Counting the bound states of the well r²/(1 + r)⁶

In the continuum in three dimensions, H = −∇² + V(r) (ħ = 1, mass ½), with V(r) = −2000r²/(1 + r)⁶. For E = 0, −8 and −20, limit the number N(ℓ) of levels below E with angular momentum ℓ, and the total Σ(2ℓ + 1)N(ℓ).

Limits and their constants are rounded outwards to the digits shown (lower ones down, upper ones up), before being turned into whole counts. The tables' limits and the percentages come from the printed numbers.

In t = ln r, N(ℓ) counts the levels of −d²/dt² − q below −λ², where λ = ℓ + ½ and q = r²(E − V). At E = 0, q = 2000r⁴/(1 + r)⁶, which peaks at r ≈ 2.0. As q ≤ 43.9 ≤ 7.5², only ℓ ≤ 6 can count (Hardy). Each nodal interval needs its own share of ∫q₊^p dt, where q₊ = max(q, 0) (Bargmann for p = 1, otherwise Glaser–Martin–Grosse–Thirring):
∫q₊ dt = 100, times 1/2, gives N ≤ 50.00/λ
∫q₊² dt = 100000/33 ≈ 3030.3, times 3/16, gives N ≤ 568.2/λ³
∫q₊⁴ dt ≈ 4079000, times 945/8192, gives N ≤ 470600/λ⁷
Solvable wells in t, with y ∝ r^b, give both limits. Pöschl and Teller's c + Ay/(1 + y)² has ⌈(√(A + b²/4) − 2√(λ² − c))/b − ½⌉ levels. A negative count means none. Interval arithmetic proves:
(a) Aimed at ℓ = 4, y = (r/2.1)^(3/2) allows q ≥ −8.07 + 204y/(1 + y)², so N ≥ ⌈9.035 − 4√(λ² + 8.07)/3⌉.
(b) Aimed at ℓ = 0, y = (r/2.3)^(3/2) allows q ≥ −3.74 + 164y/(1 + y)², so N ≥ ⌈8.052 − 4√(λ² + 3.74)/3⌉.
(c) Aimed at ℓ = 4, y = (r/2.1)² allows q ≤ 5.95 + 168y/(1 + y)², so N ≤ ⌈6.000 − √(λ² − 5.95)⌉ for λ² > 5.95.
(d) Aimed at ℓ = 0, y = (r/2.4)² allows q ≤ 0.08 + 280y/(1 + y)², so N ≤ ⌈7.882 − √(λ² − 0.08)⌉.
The table has the three integral limits that depend on λ, which are to be rounded down, and the lettered ones, which are to be rounded up. Then come the range that all the limits prove, and the true N from a validated node count.
ℓ | p=1 | p=2 | p=4 | (a) | (b) | (c) | (d) | proved | N
0 | 100 | 4550 | 60300000 | 5.18 | 5.38 | none | 7.47 | 6–8 | 7
1 | 33.4 | 169 | 27600 | 4.75 | 4.78 | none | 6.41 | 5–7 | 6
2 | 20.0 | 36.4 | 772 | 3.98 | 3.83 | 5.46 | 5.40 | 4–6 | 5
3 | 14.3 | 13.3 | 73.2 | 3.02 | 2.72 | 3.50 | 4.40 | 4 | 4
4 | 11.2 | 6.24 | 12.6 | 1.93 | 1.52 | 2.22 | 3.40 | 2–3 | 3
5 | 9.10 | 3.42 | 3.10 | 0.78 | 0.27 | 1.08 | 2.39 | 1–2 | 1
6 | 7.70 | 2.07 | 0.96 | −0.43 | −0.991 | −0.02 | 1.39 | 0 | 0
The total, 116, is bracketed by 6 + 15 + 20 + 28 + 18 + 11 = 98 and 8 + 21 + 30 + 28 + 27 + 22 = 136. For ℓ ≤ 6, Bargmann alone allows 686, and all the integrals 477. Numerically, as λ rises from ½, N drops at λ ≈ 0.766, 1.796, 2.753, 3.663, 4.541, 5.394 and 6.226. These have Σλ ≈ 25.139 and Σλ³ ≈ 568.17, which are 50% and 99.99% of their Lieb–Thirring limits, 50.00 and 568.2.

At E = −8, q = 2000r⁴/(1 + r)⁶ − 8r², which peaks at r ≈ 1.3 and vanishes at 0.0796 and 2.33. As q ≤ 25.14 ≤ 5.5², only ℓ ≤ 4 can count. The integrals are about 31.056, 568.20 and 258810, so N ≤ 15.53/λ, 106.6/λ³ and 29860/λ⁷.
Morse's c + A(2y − y²) has ⌈(√A − √(λ² − c))/|b| − ½⌉ levels.
(a) Aimed at ℓ = 3, y = (r/1.3)^(5/4) allows q ≥ −8.27 + 33(2y − y²), so N ≥ ⌈4.095 − 4√(λ² + 8.27)/5⌉.
(b) Aimed at ℓ = 0, y = (r/1.4)^(3/2) allows q ≥ −2.19 + 25(2y − y²), so N ≥ ⌈17/6 − 2√(λ² + 2.19)/3⌉.
(c) Aimed at ℓ = 3, y = (r/1.2)³ allows q ≤ 3.91 + 88y/(1 + y)², so N ≤ ⌈8/3 − 2√(λ² − 3.91)/3⌉ for λ² > 3.91.
(d) Aimed at ℓ = 0, y = (r/1.1)³ allows q ≤ 0.07 + 132y/(1 + y)², so N ≤ ⌈3.363 − 2√(λ² − 0.07)/3⌉.
ℓ | p=1 | p=2 | p=4 | (a) | (b) | (c) | (d) | proved | N
0 | 31.1 | 853 | 3830000 | 1.75 | 1.79 | none | 3.09 | 2–4 | 3
1 | 10.4 | 31.6 | 1750 | 1.50 | 1.42 | none | 2.38 | 2–3 | 2
2 | 6.22 | 6.83 | 48.93 | 1.04 | 0.89 | 1.65 | 1.71 | 2 | 2
3 | 4.44 | 2.49 | 4.65 | 0.47 | 0.30 | 0.75 | 1.04 | 1 | 1
4 | 3.46 | 1.17 | 0.80 | −0.18 | −0.33 | −0.02 | 0.37 | 0 | 0
The total, 26, is bracketed by 2 + 6 + 10 + 7 = 25 and 4 + 9 + 10 + 7 = 30.

At E = −20, q = 2000r⁴/(1 + r)⁶ − 20r², which peaks at r ≈ 0.90 and vanishes at 0.153 and 1.42. As q ≤ 11.7 ≤ 3.5², only ℓ ≤ 2 can count. The integrals are about 11.381, 96.769 and 9493.0, so N ≤ 5.691/λ, 18.15/λ³ and 1096/λ⁷.
(a) Aimed at ℓ = 0, y = (r/0.9)^(3/2) allows q ≥ −3.98 + 15(2y − y²), so N ≥ ⌈2.081 − 2√(λ² + 3.98)/3⌉.
(b) Aimed at ℓ = 2, y = (r/0.86)⁴ allows q ≤ 2.38 + 39.2y/(1 + y)², so N ≤ ⌈1.144 − √(λ² − 2.38)/2⌉ for λ² > 2.38.
(c) Aimed at ℓ = 0, y = (r/0.77)⁴ allows q ≤ 0.16 + 64y/(1 + y)², so N ≤ ⌈1.562 − √(λ² − 0.16)/2⌉.
ℓ | p=1 | p=2 | p=4 | (a) | (b) | (c) | proved | N
0 | 11.4 | 146 | 141000 | 0.70 | none | 1.42 | 1–2 | 1
1 | 3.80 | 5.38 | 64.2 | 0.41 | none | 0.84 | 1 | 1
2 | 2.28 | 1.17 | 1.80 | −0.06 | 0.17 | 0.33 | 0–1 | 1
The total, 9, is bracketed by 1 + 3 = 4 and 2 + 3 + 5 = 10.